Spin conditions in density-matrix bounds: LiSi, (5e, 8o)

The bond length is set to 2.36 Å. H is the Coulomb Hamiltonian of 5 electrons in the 8 natural orbitals of a CASSCF/cc-pVTZ solution, averaged equally over ⁴A₂ and ²B₂, with 6 inner orbitals (4 a₁, 1 b₁, 1 b₂) kept full. This finite model is defined by its integrals in double precision, and its lower bounds say nothing about the continuum.

Orbitals (C2v labels; main atomic weights; outer means beyond the valence shells):
1 (a₁): Si 3sσ
2 (a₁): σ on Si; Si 3p 84%, Li 2s 10%
3 (b₂), 4 (b₁): Si 3pπ
5 (b₁), 6 (b₂): outer Si dπ
7 (a₁), 8 (a₁): outer Si d

The determinant Φ with occupations |21110000⟩ and unpaired spins up lies at −296.3333 hartree. E is H's lowest quartet eigenvalue, in millihartree (mEh) from there, and −E will be called the correlation energy. How much does each way of imposing the spin tighten the lower bound, and can the bounds order the quartet and the doublet of this H?

Energy bounds are rounded outwards (lower ones down, upper ones up). The gaps and percentages that follow come from the printed numbers.

⟨H⟩ is linear in the one- and two-electron density matrices (the moments), so its minimum under conditions that every state obeys is a lower bound, here certified in interval arithmetic. The minimizing moments are called the optimum. With annihilators a, occupations n = a†a and their total N, ⟨B†B⟩ ≥ 0 for any linear combination B of monomials aa (D), a†a† (Q) or a†a (G). For aaa (T1) or a†aa (T2), the three-electron terms cancel in ⟨B†B + BB†⟩ ≥ 0. T2′ is ⟨B†B + CC†⟩ ≥ 0, where C is of type a†aa and B adds single annihilators to it.

Full CI (144 ⁴A₂ functions) gives a state Ψ with the leading weights |21110000⟩ 0.941, |11110001⟩ 0.010, |11110010⟩ 0.0099, |12101000⟩ 0.0078, |12010100⟩ 0.0069, |10121000⟩ 0.0063 and occupations 1.944, 0.996, 0.994, 0.994, 0.021, 0.020, 0.017, 0.014. Ψ proves E ≤ −47.839 and is numerically exact, so a lower bound's gap to that is its own slack. The lowest doublet (²B₂, led by |22100000⟩ 0.863, |20120000⟩ 0.070) is at most −20.139 and the lowest sextet (⁶B₁, led by |11110100⟩ 0.993, |10101101⟩ 0.0039) is at most 357.8.

With only ⟨X(N − 5)⟩ = 0, for X = 1 or a†a, every spin is admitted. ⟨X(S_z − 3/2)⟩ = 0 admits every S ≥ 3/2. ⟨S²⟩ = 15/4 on spin-averaged moments admits mixtures, such as 5/8 doublet and 3/8 sextet (5/8×3/4 + 3/8×35/4 = 15/4). Those trial states give 5/8×(−20.139) + 3/8×357.8 ≈ 121.6, which is above E, so this mixture does no harm. One can also fix ⟨S²⟩ together with any S_z of the quartet. In the top component, S_z = 3/2, which is Ψ's and has 4 ↑ and 1 ↓ electrons, ⟨S₋S₊⟩ = 15/4 − 3/2×5/2 = 0, so ⟨XS₊⟩ = 0 as well.

Lower bounds on E, with gaps over the correlation energy (– was not run):
imposed | moments | DQG | DQG+T1 | DQG+T1+T2′ | seconds | ⟨S²⟩ at DQG
no spin | 352 | −72.1 (51%) | −70.4 (47%) | −49.270 (3.0%) | 0.3/0.6/3.8 | 3.11
S², averaged | 352 | −62.40 (30%) | −59.12 (24%) | −49.264 (3.0%) | 0.3/0.6/3.4 | 3.75
S_z = 3/2 alone | 876 | −50.22 (5.0%) | −48.624 (1.6%) | – | 1.5/3.0 | 3.75
S², S_z = 1/2 | 876 | −59.44 (24%) | −56.63 (18%) | – | 1.3/2.5 | 3.75
S², S_z = 3/2, S₊ | 876 | −50.21 (5.0%) | −48.622 (1.6%) | −47.848 (0.019%) | 1.5/3.0/19 | 3.75

The top component closes 84% of the averaged DQG gap.

Even in the top component, the DQG optimum violates T1, for example on orbitals 1 [Si 3sσ], 2 [σ on Si], 4 [Si 3pπ], 5 [outer Si dπ] and 8 [outer Si d]. Take B₁ = a₈↑a₅↑a₂↓ and B₂ = a₈↑a₄↑a₁↓ (braces are anticommutators).
rounded mean of | Ψ | DQG
{B₁†, B₁} = n₂↓n₅↑n₈↑ + (1−n₂↓)(1−n₅↑)(1−n₈↑) = 1 − n₂↓ − n₅↑ − n₈↑ + n₂↓n₅↑ + n₂↓n₈↑ + n₅↑n₈↑ | 0.9565 | 0.9584
{B₂†, B₂} = n₁↓n₄↑n₈↑ + (1−n₁↓)(1−n₄↑)(1−n₈↑) | 0.0084 | 0.0052
{B₁†, B₂} = [n₈↑ + (1−n₈↑)]a†₂↓a†₅↑a₄↑a₁↓ = a†₂↓a†₅↑a₄↑a₁↓ | −0.0865 | −0.0893
In the last column the cross term's size exceeds the Cauchy–Schwarz limit √(0.9584×0.0052) = 0.0706. For B = B₁ + 8B₂, ⟨B†B + BB†⟩ = 0.9584 + 64×0.0052 − 16×0.0893 = −0.1376, against 0.1101 in Ψ. Alone, this 2×2 block gives E ≥ −50.06, closing 6.3% of the gap.

There too, the DQG optimum violates T2, for example on orbitals 3, 4 [Si 3pπ] and 7, 8 [outer Si d]. Take B₁ = a†₄↓a₇↑a₃↑ and B₂ = a†₄↓a₈↑a₃↑.
rounded mean of | Ψ | DQG
{B₁†, B₁} = n₃↑(1−n₄↓)n₇↑ + (1−n₃↑)n₄↓(1−n₇↑) = n₄↓ − n₃↑n₄↓ + n₃↑n₇↑ − n₄↓n₇↑ | 0.0078 | 0.0076
{B₂†, B₂} = n₃↑(1−n₄↓)n₈↑ + (1−n₃↑)n₄↓(1−n₈↑) | 0.0039 | 0.0012
{B₁†, B₂} = [n₃↑(1−n₄↓) − (1−n₃↑)n₄↓]a†₇↑a₈↑ = (n₃↑ − n₄↓)a†₇↑a₈↑ | 0.0038 | 0.0059
In the last column the cross term's size exceeds the Cauchy–Schwarz limit √(0.0076×0.0012) = 0.0030. For B = B₁ − B₂, ⟨B†B + BB†⟩ = 0.0076 + 0.0012 − 2×0.0059 = −0.0030, against 0.0041 in Ψ. Alone, this 2×2 block gives E ≥ −50.15, closing 2.5% of the gap.

With averaged moments, the DQG optimum violates T1, for example on orbitals 1 [Si 3sσ], 2 [σ on Si], 3 [Si 3pπ] and 6 [outer Si dπ]. Take B₁ = a₃↑a₂↑a₁↓ and B₂ = a₆↑a₂↓a₂↑.
rounded mean of | averaged Ψ | DQG
{B₁†, B₁} = n₁↓n₂↑n₃↑ + (1−n₁↓)(1−n₂↑)(1−n₃↑) = 1 − n₁↓ − n₂↑ − n₃↑ + n₁↓n₂↑ + n₁↓n₃↑ + n₂↑n₃↑ | 0.320 | 0.340
{B₂†, B₂} = n₂↑n₂↓n₆↑ + (1−n₂↑)(1−n₂↓)(1−n₆↑) | 0.018 | −0.001
{B₁†, B₂} = −[n₂↑ + (1−n₂↑)]a†₁↓a†₃↑a₆↑a₂↓ = −a†₁↓a†₃↑a₆↑a₂↓ | −0.028 | −0.032
The last column's −0.001 for B₂ is already impossible, and the cross term makes it worse. For B = B₁ + 7B₂, ⟨B†B + BB†⟩ = 0.340 − 49×0.001 − 14×0.032 = −0.157, against 0.810 in the averaged Ψ.

The doublet is bounded with averaged moments and ⟨S²⟩ = 3/4. With the top component's bounds and the two trial energies, that encloses its height above the quartet.
conditions | doublet ≥ | at least | at most
DQG | −51.5 | −51.5 − (−47.839) = −3.661 | −20.139 − (−50.21) = 30.071
DQG+T1 | −48.8 | −48.8 − (−47.839) = −0.961 | −20.139 − (−48.622) = 28.483
DQG+T1+T2′ | −22.70 | −22.70 − (−47.839) = 25.139 | −20.139 − (−47.848) = 27.709
DQG+T1+T2′ proves that the quartet is the lower of the two in these orbitals, and the last rung pins the splitting to a width of 2.570, or 9.3% of the trial energies' difference.